Ground-state bootstrap of a pair of quartic oscillators

On the whole of ℝ², with ħ = 1, H = 0.125p_x² + 0.5p_y² + V and
  V = (x² + y²) + 0.5(x⁴ + y⁴) + 0.5(x − y)⁴ + 0.1(x + y).
Bound the ground energy E₀ on both sides.

Bounds, including derived ones, are rounded outwards (lower ones down, upper ones up). Widths, growth factors and percentages come from the printed numbers, and keep two significant digits.

Expanded, V = x⁴ − 2x³y + 3x²y² − 2xy³ + y⁴ + x² + y² + 0.1x + 0.1y. The partial derivatives of V are
  V_x = 4x³ − 6x²y + 6xy² − 2y³ + 2x + 0.1
  V_y = −2x³ + 6x²y − 6xy² + 4y³ + 2y + 0.1
Stationarity, ⟨[H, O]⟩ = 0, gives
  O = xp_x: ⟨p_x²⟩ = 16⟨x⁴⟩ − 24⟨x³y⟩ + 24⟨x²y²⟩ − 8⟨xy³⟩ + 8⟨x²⟩ + 0.4⟨x⟩
  O = yp_y: ⟨p_y²⟩ = −2⟨x³y⟩ + 6⟨x²y²⟩ − 6⟨xy³⟩ + 4⟨y⁴⟩ + 2⟨y²⟩ + 0.1⟨y⟩
  O = p_x: 4⟨x³⟩ − 6⟨x²y⟩ + 6⟨xy²⟩ − 2⟨y³⟩ + 2⟨x⟩ + 0.1 = 0
  O = p_y: −2⟨x³⟩ + 6⟨x²y⟩ − 6⟨xy²⟩ + 4⟨y³⟩ + 2⟨y⟩ + 0.1 = 0
So E₀ = ⟨ε⟩, with ε = 3x⁴ − 6x³y + 9x²y² − 6xy³ + 3y⁴ + 2x² + 2y² + 0.15x + 0.15y.

Every state has ⟨O†O⟩ ≥ 0, and the ground state also has ⟨O†[H, O]⟩ ≥ 0, as O cannot lower its energy. For O = ∂_x + W, with a polynomial W, these are ⟨P⟩ ≥ 0 and ⟨N⟩ ≥ 0, where
  P = 4xV_x + W² − W_x, N = ½V_xx − 2WV_x + 0.125W_x² + 0.5W_y², and likewise in the other variables, with their own ⟨p²⟩ from above as the first term of P.

From below:
  O = ∂_x + 0.15 + 3.7x − 0.28y − 0.09x² + 0.09xy − 0.09y²: P₁ = 16.0081x⁴ − 24.0162x³y + 24.0243x²y² − 8.0162xy³ + 0.0081y⁴ − 0.666x³ + 0.7164x²y − 0.7164xy² + 0.0504y³ + 21.663x² − 2.045xy + 0.0514y² + 1.69x − 0.174y − 3.6775
  O = ∂_y + 0.06 − 0.28x + 1.9y − 0.03x² + 0.03xy − 0.03y²: P₂ = 0.0009x⁴ − 2.0018x³y + 6.0027x²y² − 6.0018xy³ + 4.0009y⁴ + 0.0168x³ − 0.1308x²y + 0.1308xy² − 0.114y³ + 0.0748x² − 1.0604xy + 5.6064y² − 0.0636x + 0.388y − 1.8964
  ε − 0.125P₁ − 0.5P₂ = 0.9985375x⁴ − 1.997075x³y + 2.9956125x²y² − 1.997075xy³ + 0.9985375y⁴ + 0.07485x³ − 0.02415x²y + 0.02415xy² + 0.0507y³ − 0.745275x² + 0.785825xy − 0.809625y² − 0.02945x − 0.02225y + 1.4078875
This equals 1.236 + vᵀGv, where the positive pivots of G's Gaussian elimination show that it is a sum of squares:
  v = (y², xy, x², y, x, 1), G = [0.9985375, −0.9985375, 0.947, 0.02535, 0.0368, −0.407; −0.9985375, 1.1016125, −0.9985375, −0.024725, −0.0374, 0.398; 0.947, −0.9985375, 0.9985375, 0.025325, 0.037425, −0.385; 0.02535, −0.024725, 0.025325, 0.004375, −0.0050875, −0.011125; 0.0368, −0.0374, 0.037425, −0.0050875, 0.024725, −0.014725; −0.407, 0.398, −0.385, −0.011125, −0.014725, 0.1718875], pivots ≈ 1.0, 0.10, 0.075, 0.0037, 0.013, 0.0049
Hence E₀ ≥ 1.236.

From above:
  O = ∂_x + 4.7x − 0.4y: N₃ = −37.6x⁴ + 59.6x³y − 61.2x²y² + 23.6xy³ − 1.6y⁴ − 12.8x² − 4.4xy + 3y² − 0.94x + 0.08y + 3.84125
  O = ∂_y − 0.4x + 2.6y: N₄ = −1.6x⁴ + 15.2x³y − 36x²y² + 34.4xy³ − 20.8y⁴ + 3x² − 4.4xy − 4.4y² + 0.08x − 0.52y + 4.4
  −ε − 0.12N₃ − 0.23N₄ + 0.02V_x + 0.02V_y = 1.88x⁴ − 4.648x³y + 6.624x²y² − 4.744xy³ + 1.976y⁴ + 0.04x³ + 0.04y³ − 1.154x² + 1.54xy − 1.348y² − 0.0156x − 1.46895
This equals −1.73 + vᵀGv:
  v = (y², xy, x², y, x, 1), G = [1.976, −2.372, 1.7, 0.02, 0.01, −0.69; −2.372, 3.224, −2.324, −0.01, 0.01, 0.8; 1.7, −2.324, 1.88, −0.01, 0.02, −0.61; 0.02, −0.01, −0.01, 0.032, −0.03, 0; 0.01, 0.01, 0.02, −0.03, 0.066, −0.0078; −0.69, 0.8, −0.61, 0, −0.0078, 0.26105], pivots ≈ 2.0, 0.38, 0.20, 0.030, 0.033, 0.0087
Hence E₀ ≤ 1.73.

Give weight 1 to x and y and weight 2 to each momentum. Both conditions, for all O up to a total weight, and stationarity, for products of two such O, form a semidefinite program in the moments. Its least and greatest ⟨H⟩ bound E₀, and its duals are checked exactly. The width between the bounds is relative to the zero-point energy, E₀ − min V ≈ 1.40.

constraints | free moments | lower | upper | width | seconds
⟨V⟩ with position moments only | 14 | −0.0050 | none | — | 0.02
weight 2, without ⟨O†[H, O]⟩ ≥ 0 | 11 | 1.25 | none | — | 0.02
weight 2 (8 operators) | 15 | 1.25 | 1.54 | 0.21 | 0.04
weight 3 (16 operators) | 33 | 1.39577 | 1.4029 | 0.0051 | 0.1
weight 4 (30 operators) | 50 | 1.3965188 | 1.396545 | 1.9×10⁻⁵ | 0.5
weight 5 (50 operators) | 83 | 1.39652054 | 1.39652056 | 1.4×10⁻⁸ | 3

Trial states give E₀ ≤ 1.427 (Hartree product) and E₀ ≤ 1.39652055 (44 oscillator states a variable). The bootstrap's upper bound passes the first at weight 3.

With constraints left out at weight 3, each bound's distance from the opposite end of the best interval, [1.39652054, 1.39652055], grows by the factor in brackets:

restriction | lower | upper
momenta appear in no product | 1.3937 (×3.8) | 1.53 (×21)
no O above weight 2 mixes variables | 1.3898 (×9.0) | 1.424 (×4.3)
⟨O†O⟩ only without momenta | 0.75 (×860) | 1.51 (×18)
⟨O†[H, O]⟩ ≥ 0 only to weight 2, stationarity kept | 1.25 (×200) | 1.54 (×22)
⟨O†O⟩ only to weight 2 | 1.25 (×200) | 1.51 (×18)

The same constraints bound other means. The further columns are uncertified.

mean of | certified at weight 3 | a loose optimum at weight 2, without ⟨O†[H, O]⟩ ≥ 0 | Hartree product state
x | [−0.0362, −0.0329] | −0.033 | −0.035
y | [−0.0344, −0.0291] | −0.030 | −0.032
x² | [0.12708, 0.12803] | 0.14 | 0.12
y² | [0.2317, 0.2344] | 0.27 | 0.22
xy | [0.0295, 0.0309] | 0.021 | 0.0011
x⁴ | [0.0470, 0.0485] | 0.043 | 0.040
p_x² | [2.0441, 2.0525] | 1.86 | 2.16

The covariance of x and y is in [0.0282, 0.0300], so they are correlated. A Gaussian with variances 0.12 and 0.22, centred at (−0.03, −0.03), gives E₀ ≤ 1.4330, above the best upper bound by 2.6% of the zero-point energy. The harmonic approximation min V + ½Σω, with min V ≈ −0.0050 and ω ≈ 0.71, 1.42, gives 1.06, which is provably too low.